Li₄H¹²⁺ as a regular pentagon: a lower bound from the local energy of a combination of Slater functions

An electron moves around these fixed nuclei, with positions (x, y, z) in bohr:
  1: charge 1 at (0.632, 0, 0)
  2: charge 3 at (0.28, 0.485, 0)
  3: charge 3 at (−0.291, 0.3, 0)
  4: charge 3 at (−0.291, −0.3, 0)
  5: charge 3 at (0.28, −0.485, 0)
E is the ground-state energy. In atomic units, without the constant repulsion between the nuclei, H = −∇²/2 + V, where V is the sum over the nuclei of −(charge)/(distance from the nucleus). Write Δ for ∇².
A variational calculation with many Gaussians gives E ≈ −20.58 (computed). The task is to prove a lower bound without a basis set.

Terms that are alike share a coefficient, and are written as sums:
  Σ is over all the nuclei
  Σ_A is over nucleus 1
  Σ_C is over nuclei 3 and 4
  Σ_K is over the pairs (1, 2) and (1, 5), 0.60 apart
  Σ_L is over the pairs (2, 3) and (5, 4), 0.60 apart
  Σ_M is over the pair (3, 4), 0.60 apart
Inside a sum, a is the electron's distance from the first nucleus and b from the second. So |∇a| = 1 and Δa = 2/a, and c = ∇a·∇b is the cosine of the angle between the directions to the two nuclei. Also r² = x² + y² + z².

For a positive function P, which may have cusps but no kink across a surface, the local energy of φ = P is
  W = Hφ/φ = V − ΔP/(2P).
For any state ψ, integration by parts gives ⟨ψ|H − W|ψ⟩ = ∫|∇ψ − ψ∇φ/φ|²/2 ≥ 0, so E ≥ inf W (Barta's inequality). If P is a linear combination of fixed functions, W ≥ a given bound is one linear constraint on the coefficients for each point, so the best bound comes from linear programs, and needs no integrals. Only a few constraints are active. Adding a multiple of f to P changes W at the rate ((V − W)f − Δf/2)/P. The sum of these rates, weighted by the active constraints' Lagrange multipliers, is the rate at which the best bound starts to change, so it gives the coefficient's sign. The exception is an f that outgrows P far away, as a negative coefficient would then make P negative. Limits are for ε → 0⁺. Where W diverges, the constraint is that its leading coefficient is not negative, and the rates are those of that coefficient. The rates use the printed coefficients. Multipliers and optimized values are only computed. The multipliers add up to 1, apart from those where W diverges, and negligible ones are left out. “Proved” means that P > 0 and W ≥ the bound were verified for all configurations by interval arithmetic on boxes, with 1/r as a coordinate far away, and with each pole bounded through its coefficient. Proved bounds are rounded down, and the gaps and their percentages come from the bounds and E as printed.

Far away, W tends to −k²/2 if P falls off as exp(−kr), so the bound can only approach E if k ≤ √(−2E) ≈ 6.42. Start with equal orbitals on all the nuclei, P = Σ(exp(−5.9a)). At a nucleus, W has a pole with coefficient 5.9/P minus the charge. For one nucleus of each kind:
  nucleus 1: P ≈ 1.065, coefficient 4.540
  nucleus 2: P ≈ 1.065, coefficient 2.540
  nucleus 3: P ≈ 1.065, coefficient 2.540
No pole is negative, and E ≥ −31.6 is proved, which leaves a gap of 11 to the computed E. W is lowest at (0.06, 0, 0), 0.46 from nuclei 3 and 4, which is constraint (1).

Each new term comes from a scan of simple ones, with exponents and constants sized from the variational calculation. Every candidate in turn is added, with all the coefficients roughly optimized, and is set aside if that fails or makes them very large. One of the rest is picked by how close its bound comes to the computed E, with a penalty for a long formula. The other candidates shown are sampled afterwards, favouring those that gain, but leaving out any that beat it or nearly tie. Pairs of the candidates shown are tried too, though some may be skipped. A pair is kept only if it looks clearly better than those tried that include the term picked and have no tiny coefficient. The search also tries dropping a term that it added earlier. These tries are reported only when they are adopted.

Round 1. About 110 candidates are tried for a term βf, including these:
  f = exp(−5.9√(0.5 + r²)), Δf = (34.81r²/(0.5 + r²) + 5.9r²/((0.5 + r²)√(0.5 + r²)) − 17.7/√(0.5 + r²)) exp(−5.9√(0.5 + r²)).
  f = Σ_K((a − b) exp(−5.9a)), Δf = Σ_K((2/a − 11.8(a − b)/a − 2/b + 11.8(c − 1) + 34.81(a − b)) exp(−5.9a)).
  f = Σ_K(exp(−2.95a − 5.9b)), Δf = Σ_K((−5.9/a − 11.8/b + 8.7025(5 + 4c)) exp(−2.95a − 5.9b)).
  f = x exp(−5.9√(0.5 + r²))/(0.5 + r²), Δf = (−29.5x/((0.5 + r²)√(0.5 + r²)) − 10x/(0.5 + r²)² + 34.81r²x/(0.5 + r²)² + 29.5r²x/((0.5 + r²)²√(0.5 + r²)) + 8r²x/(0.5 + r²)³) exp(−5.9√(0.5 + r²)).
  f = Σ_L((a + b) exp(−2.95a − 2.95b)), Δf = Σ_L((2/a − 5.9(a + b)/a + 2/b − 5.9(a + b)/b − 11.8(1 + c) + 17.405(1 + c)(a + b)) exp(−2.95a − 2.95b)). It outgrows P far away, so β ≥ 0.
  f = Σ_M(b² exp(−5.9a) + a² exp(−5.9b)), Δf = Σ_M((6 − 11.8b²/a + 34.81b² − 23.6bc) exp(−5.9a) + (6 − 11.8a²/b + 34.81a² − 23.6ac) exp(−5.9b)). It outgrows P far away, so β ≥ 0.
With all the coefficients optimized again:
  f | rate at (1) | best β | bound
  exp(−5.9√(0.5 + r²)) | 1.1 | 65 | −24.8
  Σ_K((a − b) exp(−5.9a)) | 0.96 | 0.61 | −31.1
  Σ_K(exp(−2.95a − 5.9b)) | −0.45 | −1.1 | −31.0
  x exp(−5.9√(0.5 + r²))/(0.5 + r²) | 0.26 | 1.6 | −31.4
  Σ_L((a + b) exp(−2.95a − 2.95b)) | 4.1 | 11 | −25.6
  Σ_M(b² exp(−5.9a) + a² exp(−5.9b)) | −1.0 | no gain (meaning under about 1% of what is left to gain)
Keep exp(−5.9√(0.5 + r²)), so that P = Σ(exp(−5.9a)) + β exp(−5.9√(0.5 + r²)).
With β = 60, E ≥ −24.8 is proved, which leaves a gap of 4.2.
At the optimum, the active constraint is:
  (1) (0.06, 0.43, 0), 0.23 from nucleus 2: multiplier 1

Round 2. About 110 candidates are tried for a term γf, including these:
  f = Σ_A(exp(−20a)), Δf = Σ_A((400 − 40/a) exp(−20a)).
  f = Σ_L((a − b) exp(−5.9a)), Δf = Σ_L((2/a − 11.8(a − b)/a − 2/b + 11.8(c − 1) + 34.81(a − b)) exp(−5.9a)).
  f = Σ_L(exp(−2.95a − 2.95b)/(a + b)), Δf = Σ_L((−5.9/(a(a + b)) − 5.9/(b(a + b)) + 17.405(1 + c)/(a + b) − 2/(a(a + b)²) − 2/(b(a + b)²) + 11.8(1 + c)/(a + b)² + 4(1 + c)/(a + b)³) exp(−2.95a − 2.95b)).
  f = Σ_A(exp(−10a)), Δf = Σ_A((100 − 20/a) exp(−10a)).
With all the coefficients optimized again:
  f | rate at (1) | best γ | bound
  Σ_A(exp(−20a)) | −0.00013 | no gain
  Σ_L((a − b) exp(−5.9a)) | 2.9 | 0.43 | −23.9
  Σ_L(exp(−2.95a − 2.95b)/(a + b)) | 9.2 | 0.10 | −24.0
  Σ_A(exp(−10a)) | −0.038 | no gain
Keep Σ_L((a − b) exp(−5.9a)), so that P = Σ(exp(−5.9a)) + β exp(−5.9√(0.5 + r²)) + γ Σ_L((a − b) exp(−5.9a)).
With γ = 0.4 and β = 50, E ≥ −24 is proved, which leaves a gap of 3.4.
At the optimum, the active constraints are:
  (1) (−0.31, 0.08, 0), 0.22 from nucleus 3: multiplier 0.35
  (2) (−0.07, 0.39, 0), 0.24 from nucleus 3: multiplier 0.33
  (3) (0.38, 0.32, 0), 0.19 from nucleus 2: multiplier 0.32

Round 3. So far k = 5.9. Try other values in P = Σ(exp(−ka)) + β exp(−k√(0.5 + r²)) + γ Σ_L((a − b) exp(−ka)), optimizing the coefficients for each:
  k = 4.6: −24.66
  k = 5.1: −24.26
  k = 5.5: −24.01
  k = 5.9: −23.88
  k = 6: −23.94
  k = 6.4: −24.37
So k stays at 5.9.

Round 4. About 100 candidates are tried for a term δf, including these:
  f = Σ_L(b² exp(−5.9a)), Δf = Σ_L((6 − 11.8b²/a + 34.81b² − 23.6bc) exp(−5.9a)). It outgrows P far away, so δ ≥ 0.
  f = Σ_K((a − b)² exp(−2.95a − 2.95b)), Δf = Σ_K((4(a − b)/a − 5.9(a − b)²/a − 4(a − b)/b − 5.9(a − b)²/b + 4(1 − c) + 17.405(1 + c)(a − b)²) exp(−2.95a − 2.95b)).
  f = z² exp(−5.9√(0.2 + r²))/(0.2 + r²), Δf = (2/(0.2 + r²) − 41.3z²/((0.2 + r²)√(0.2 + r²)) − 14z²/(0.2 + r²)² + 34.81r²z²/(0.2 + r²)² + 29.5r²z²/((0.2 + r²)²√(0.2 + r²)) + 8r²z²/(0.2 + r²)³) exp(−5.9√(0.2 + r²)).
  f = Σ_C(exp(−5.9a)/(0.3 + a)), Δf = Σ_C((−11.8/(a(0.3 + a)) + 34.81/(0.3 + a) − 2/(a(0.3 + a)²) + 11.8/(0.3 + a)² + 2/(0.3 + a)³) exp(−5.9a)).
  f = Σ_L((a + b)² exp(−2.95a − 2.95b)), Δf = Σ_L((4(a + b)/a − 5.9(a + b)²/a + 4(a + b)/b − 5.9(a + b)²/b + 4(1 + c) − 23.6(1 + c)(a + b) + 17.405(1 + c)(a + b)²) exp(−2.95a − 2.95b)). It outgrows P far away, so δ ≥ 0.
  f = y² exp(−5.9√(0.2 + r²))/(0.2 + r²), Δf = (2/(0.2 + r²) − 41.3y²/((0.2 + r²)√(0.2 + r²)) − 14y²/(0.2 + r²)² + 34.81r²y²/(0.2 + r²)² + 29.5r²y²/((0.2 + r²)²√(0.2 + r²)) + 8r²y²/(0.2 + r²)³) exp(−5.9√(0.2 + r²)).
  f = Σ_C(a² exp(−10a)), Δf = Σ_C((6 − 60a + 100a²) exp(−10a)).
With all the coefficients optimized again:
  f | rates at (1), (2), (3) | weighted sum | best δ | bound
  Σ_L(b² exp(−5.9a)) | −0.053, −0.92, 1.9 | 0.29 | no gain
  Σ_K((a − b)² exp(−2.95a − 2.95b)) | −0.013, −0.041, −0.55 | −0.19 | −1.8 | −23.8
  z² exp(−5.9√(0.2 + r²))/(0.2 + r²) | −0.14, −0.10, −0.063 | −0.10 | −9.4 | −23.3
  Σ_C(exp(−5.9a)/(0.3 + a)) | −4.6, −3.0, −0.68 | −2.8 | −0.094 | −23.7
  Σ_L((a + b)² exp(−2.95a − 2.95b)) | −0.041, −0.74, 0.023 | −0.25 | no gain
  y² exp(−5.9√(0.2 + r²))/(0.2 + r²) | −0.11, 0.29, 0.029 | 0.066 | no gain
  Σ_C(a² exp(−10a)) | 0.11, 0.10, −0.017 | 0.066 | 4.3 | −23.8
Keep z² exp(−5.9√(0.2 + r²))/(0.2 + r²), so that P = Σ(exp(−5.9a)) + β exp(−5.9√(0.5 + r²)) + γ Σ_L((a − b) exp(−5.9a)) + δz² exp(−5.9√(0.2 + r²))/(0.2 + r²).
With δ = −9, γ = 0.3 and β = 55, E ≥ −23.4 is proved, which leaves a gap of 2.8.

Round 5. About 100 candidates are tried for a term ηf, including these:
  f = x exp(−10√(0.2 + r²)), Δf = (100r²x/(0.2 + r²) + 10r²x/((0.2 + r²)√(0.2 + r²)) − 50x/√(0.2 + r²)) exp(−10√(0.2 + r²)).
  f = Σ_K(exp(−5a − 5b)), Δf = Σ_K((−10/a − 10/b + 50 + 50c) exp(−5a − 5b)).
  f = Σ_L(exp(−2.95a − 5.9b)), Δf = Σ_L((−5.9/a − 11.8/b + 8.7025(5 + 4c)) exp(−2.95a − 5.9b)).
  f = Σ_A(exp(−5.9a)/(1 + a)), Δf = Σ_A((−11.8/(a(1 + a)) + 34.81/(1 + a) − 2/(a(1 + a)²) + 11.8/(1 + a)² + 2/(1 + a)³) exp(−5.9a)).
With all the coefficients optimized again:
  f | best η | bound
  x exp(−10√(0.2 + r²)) | no gain
  Σ_K(exp(−5a − 5b)) | 0.71 | −22.87
  Σ_L(exp(−2.95a − 5.9b)) | 0.66 | −23.10
  Σ_A(exp(−5.9a)/(1 + a)) | −0.79 | −22.82
Keep Σ_A(exp(−5.9a)/(1 + a)), so that P = Σ(exp(−5.9a)) + β exp(−5.9√(0.5 + r²)) + γ Σ_L((a − b) exp(−5.9a)) + δz² exp(−5.9√(0.2 + r²))/(0.2 + r²) + η Σ_A(exp(−5.9a)/(1 + a)).
With η = −0.79, δ = −8, γ = 0.54 and β = 50, E ≥ −22.9 is proved, which leaves a gap of 2.3.

So far, P = Σ(exp(−5.9a)) + 50 exp(−5.9√(0.5 + r²)) + 0.54 Σ_L((a − b) exp(−5.9a)) − 8z² exp(−5.9√(0.2 + r²))/(0.2 + r²) − 0.79 Σ_A(exp(−5.9a)/(1 + a))
gives E ≥ −22.9. The gap is 11% of the binding energy, −E.

The search went further. Those steps are left out, as each gained little or was not proved, but they did lead to a better bound. The best one proved is E ≥ −22.54, which leaves a gap of 2.0, and comes from
  P = Σ(exp(−5.9a)) + 37 exp(−5.9√(0.5 + r²)) + 0.52 Σ_L((a − b) exp(−5.9a)) − 5.3z² exp(−5.9√(0.2 + r²))/(0.2 + r²) − 0.79 Σ_A(exp(−5.9a)/(1 + a)) − 0.26 Σ_C(exp(−10a)).